The 3dπ level of an electron and the charges 3 and −2 at R = 6 bohr

An electron in ℝ³ has H = −½Δ − 3/r_A + 2/r_B in atomic units, with A and B fixed 6 apart. In ξ = (r_A+r_B)/6 and η = (r_B−r_A)/6, 3dπ has axial angular momentum m = 1, no node in ξ and one node in η. We enclose the 3dπ eigenvalue E.

Bounds are rounded outwards (lower ones down, upper ones up). Gaps and percentages come from the printed numbers, unless stated otherwise.

At R = 0 the level is the 3d state of charge 1, at −1/18. At large R, 3dπ becomes A's n = 3 parabolic state with n₁ = 0, n₂ = 1, at −1/2.

With E = −(1/18)p², 2r_Ar_B(H−E) splits into
X = −∂(ξ²−1)∂ + 1/(ξ²−1) + p²(ξ²−1) − 6ξ on ξ > 1 and Y = −∂(1−η²)∂ + 1/(1−η²) + p²(1−η²) − 30η on |η| < 1.
Let α be X's lowest eigenvalue, and β Y's second. Both grow with p, and they cancel at the p of 3dπ. So any p and λ with α ≥ λ ≥ −β prove E ≥ −(1/18)p², and the reverse inequalities prove the reverse.

For a lower bound take p = 1.7 and λ = −0.7, and put ν = 6/2p = 30/17 and x = 3.4(ξ−1). Expand in Laguerre functions, f = √x e^(−x/2) Σ cₖLₖ⁽¹⁾(x), whose squared norms go as the binomials C(k+1,1). X is the diagonal 6.8(k+1) − ν(ν−1) − 6, plus D†D with D = x d/dx + x/2 − 13/17, minus 1.7/(x+6.8). D†D is a sum of squares that link neighbouring k. The last term is −1/4 plus more squares, since f²x/(x+6.8) is the minimum of (f−d)² + xd²/6.8 over a second series d with coefficients dₖ. Dropping the squares that reach k ≥ 2 can only lower X + 0.7. It leaves a diagonal tail ≥ 13.5 and this form, exact in the proof and rounded here:
−0.09948c₀² + 13.40c₁² + (0.2647c₀ + 2c₁)² + 0.25(c₀ − d₀)² + 0.5(c₁ − d₁)² + 0.07353(d₀ − d₁)².
Gaussian elimination, here and below on the exact form, gives the pivots 0.324 (d₀), 0.0274 (c₀), 0.439 (d₁), 6.86 (c₁). Each negative one counts an eigenvalue under λ, and with no negative pivot, α ≥ −0.7.

On series Σ (2l+1)uₗPₗ⁽¹⁾(η) of associated Legendre functions, Y − 0.7 has the form Σ C(l+1,2)[(2l+1)(l²+l−30.7)uₗ² + 30(l+2)(uₗ−uₗ₊₁)² + 2.89(l+2)(l+3)(uₗ−uₗ₊₂)²/(2l+3)]. Dropping the squares that reach l ≥ 8 leaves a tail ≥ 41.3 and this symmetric 7×7 band matrix:
l | diagonal | to l+1 | to l+2 | pivot
1 | 10.84 | −90 | −6.936 | 10.8
2 | 104.3 | −360 | −24.77 | −643
3 | 539.3 | −900 | −57.8 | 806
4 | 1872 | −1800 | −110.3 | 904
5 | 5079 | −3150 | −186.7 | 1233
6 | 11385 | −5040 | – | 2118
7 | 15853 | – | – | 1275
With one negative pivot, β ≥ 0.7 and E ≥ −(1/18)(1.7)² ≥ −0.1606.

For an upper bound keep every square, but set the coefficients with k ≥ 2 or l ≥ 8 to zero, which can only raise α and β. At p = 1.68, λ = −0.8 and ν = 25/14, X + 0.8 gives
−0.1331c₀² + 13.17c₁² + (0.2857c₀ + 2c₁)² + 2(−0.7143c₁)² + 0.25(c₀ − d₀)² + 0.5(c₁ − d₁)² + 0.07440(d₀ − d₁)² + 0.2232d₁²,
which is about −0.26 at (d₀, c₀, d₁, c₁) = (14, 18, 1, −1), so α < −0.8. Y − 0.8 gives Σ C(l+1,2)[(2l+1)(l²+l−30.8)uₗ² + 30(l+2)(uₗ−uₗ₊₁)² + 2.8224(l+2)(l+3)(uₗ−uₗ₊₂)²/(2l+3)]:
l | diagonal | to l+1 | to l+2 | pivot
1 | 10.37 | −90 | −6.774 | 10.4
2 | 102.2 | −360 | −24.19 | −679
3 | 533.6 | −900 | −56.45 | 788
4 | 1860 | −1800 | −107.8 | 866
5 | 5057 | −3150 | −182.4 | 1044
6 | 11640 | −5040 | – | 673
7 | 23785 | – | – | −23331
With 2 negative pivots, β < 0.8 and E < −0.1568.

Keeping N Laguerre and L Legendre terms, and tuning p, gives these bounds on E. The spreads are the distances between the two bounds on α, and on β, at the true p.
N | L | α spread | β spread | lower | upper | gap/(−E) | time
0 | 0 | – | – | −3.13 | none | – | 8 ms
2 | 3 | 0.002 | 19 | −0.843 | −0.051 | 500% | 10 ms
2 | 5 | 0.002 | 4 | −0.257 | −0.143 | 72% | 10 ms
2 | 7 | 0.002 | 0.08 | −0.1600 | −0.1581 | 1.2% | 7 ms
2 | 9 | 0.002 | 0.0002 | −0.158379 | −0.158333 | 0.029% | 7 ms
3 | 11 | 7×10⁻⁵ | 2×10⁻⁷ | −0.1583420 | −0.1583403 | 0.0011% | 8 ms
4 | 11 | 5×10⁻⁶ | 2×10⁻⁷ | −0.15834075 | −0.15834063 | 7.6×10⁻⁵% | 7 ms
5 | 11 | 4×10⁻⁷ | 2×10⁻⁷ | −0.158340672 | −0.158340657 | 9.5×10⁻⁶% | 8 ms
The first row, with no squares, solves 4p + 3/p − 9/p² = 30.25. With long cuts but one whole group of squares omitted, the bound is −1.22 without 30(1−η) (670% too low), −0.225 without p²(1−η²) (42% too low), −0.1597 without D†D (0.86% too low) and −0.1596 without the differences of the dₖ (0.80% too low).

Uncertified, the eigenfunctions of X and Y for 3dπ have ⟨ξ⟩ = 1.627, ⟨ξ²⟩ = 2.839, ⟨η⟩ = 0.497 and ⟨η²⟩ = 0.353. So ⟨1/r_A⟩ = (1/3)(1.627 + 0.497)/(2.839 − 0.353) = 0.285, ⟨1/r_B⟩ = (1/3)(1.627 − 0.497)/(2.839 − 0.353) = 0.152. Their unrounded values give ⟨−½Δ⟩ = 0.393 and, by the virial theorem, dE/dR = −0.039.

Changing the number of η nodes from 1, cuts that reach a gap of 0.01% before rounding give:
level | ξ, η nodes | p | N | L | E
2pπ | 0, 0 | 3.8 | 3 | 9 | [−0.80048, −0.80043]
3dπ | 0, 1 | 1.7 | 3 | 9 | [−0.15835, −0.15833]
4fπ | 0, 2 | 0.77 | 4 | 9 | [−0.032732, −0.032728]
5gπ | 0, 3 | 0.57 | 5 | 10 | [−0.017868, −0.017867]
6hπ | 0, 4 | 0.48 | 6 | 10 | [−0.012692, −0.012690]